Making a bootstrap see the offset charge of two capacitively coupled Josephson junctions

Superconducting islands 1 and 2 and the ground, 0, are joined by the junctions 1–0 and 2–0 (area 0.5). A junction of the default area, 1, has capacitance C and Josephson energy 0.25, in units of e²/2C. A further capacitance 0.5C joins 1–2. H = 4(n − g)ᵀc⁻¹(n − g) + V, where c is the capacitance matrix in units of C, nⱼ = −i ∂/∂φⱼ counts Cooper pairs, with no cut-off, the offset charges are g = (0.5, 0.5), and
  V = −0.25 cos φ₁ − 0.125 cos φ₂.
Bound the ground energy E₀.

Bounds, including those on the charging energy, ε and the shift, are rounded outwards (lower ones down, upper ones up). Gaps and percentages come from the printed numbers.

Here c = [1.5, −0.5; −0.5, 1], so the charging energy at g = 0 is 3.2n₁² + 3.2n₁n₂ + 4.8n₂². With the offsets it is 3.2n₁² + 3.2n₁n₂ + 4.8n₂² − 4.8n₁ − 6.4n₂ + 2.8. With uⱼ = exp(iφⱼ), n − g has the same commutators as n, so squares alone can't prove more than the ground energy at g = 0. But charges are integers, which makes each of these products P nonnegative:
  n₁(n₁ − 1), n₂(n₂ − 1), (n₁ + n₂ − 1)(n₁ + n₂ − 2), (n₁ − n₂)(n₁ − n₂ − 1)

Subtracting
  1.5n₁(n₁ − 1) + 3.2n₂(n₂ − 1)
leaves the charging energy 1.7n₁² + 3.2n₁n₂ + 1.6n₂² − 3.3n₁ − 3.2n₂ + 2.8, which is at least 1.175 for all real n. Its offset can only raise the energy, so E₀ ≥ 1.175 + min ε, where ε is the local energy of any exp F under 1.7n₁² + 3.2n₁n₂ + 1.6n₂² + V. Take
  F = 0.13 cos φ₁ + 0.07 cos φ₂
  ∂₁F = −0.13 sin φ₁
  ∂₂F = −0.07 sin φ₂
  ε = −0.018285 − 0.029 cos φ₁ − 0.013 cos φ₂ + 0.014365 cos 2φ₁ + 0.01456 cos(φ₁ + φ₂) − 0.01456 cos(φ₁ − φ₂) + 0.00392 cos 2φ₂
A sum of squares proves ε ≥ −0.073, so E₀ ≥ 1.102. On the charge states (0, 0), (0, 1), (1, 0), (1, 1), (2, 0),
  H = [2.8, −0.0625, −0.125, 0, 0; −0.0625, 1.2, 0, −0.125, 0; −0.125, 0, 1.2, −0.0625, −0.125; 0, −0.125, −0.0625, 2.8, 0; 0, 0, −0.125, 0, 6],
and the vector (0.11, 0.85, 1, 0.1, 0.03) gives E₀ ≤ 1.1767.

Level L imposes ⟨O†O⟩ ≥ 0 on products of up to L of V's exponentials, or up to L − 1 and one charge, and ⟨O†PO⟩ ≥ 0 on products of up to L − 1. The duals are checked exactly. The gap is the distance to the best upper bound, relative to the shift E₀(g) − E₀(0) ≈ 1.19.

L | free moments | lower bound without P | with P | gap | seconds
1 | 15 | −0.023 | 1.126 | 0.041 | 0.03
2 | 67 | −0.01139 | 1.17428 | 2.8×10⁻⁴ | 0.2
3 | 167 | −0.0113684 | 1.1746114 | 8.4×10⁻⁷ | 2

A trial state with all |nⱼ| ≤ 15 gives E₀ ≤ 1.1746124. At g = 0, the last bound without P and a similar trial state put E₀(0) in [−0.0113684, −0.0113683], so the shift lies in [1.1859797, 1.1859808].

kept at level 2 (selected cases) | lower bound | part of the full gain
no P | −0.012 | 0%
only ⟨P⟩ ≥ 0 | 1.163 | 99.1%
only single islands' P | 1.174 | 100%
only P = n₁(n₁ − 1) | 0.609 | 52.4%
only P = n₂(n₂ − 1) | 0.979 | 83.6%
only P = (n₁ + n₂ − 1)(n₁ + n₂ − 2) | −0.012 | 0%
everything | 1.174 | 100%

The last optimum without P has ⟨n⟩ = g, and its least ⟨P⟩ is ⟨n₂(n₂ − 1)⟩ = −0.25, which no integer charge allows.

As the first offset varies, with the products P shifted to follow it:

g₁ | E₀, from level 2 and a trial state
0 | [1.12408, 1.12431]
0.1 | [1.04882, 1.04893]
0.2 | [0.99149, 0.99155]
0.3 | [0.99348, 0.99352]
0.4 | [1.05749, 1.05754]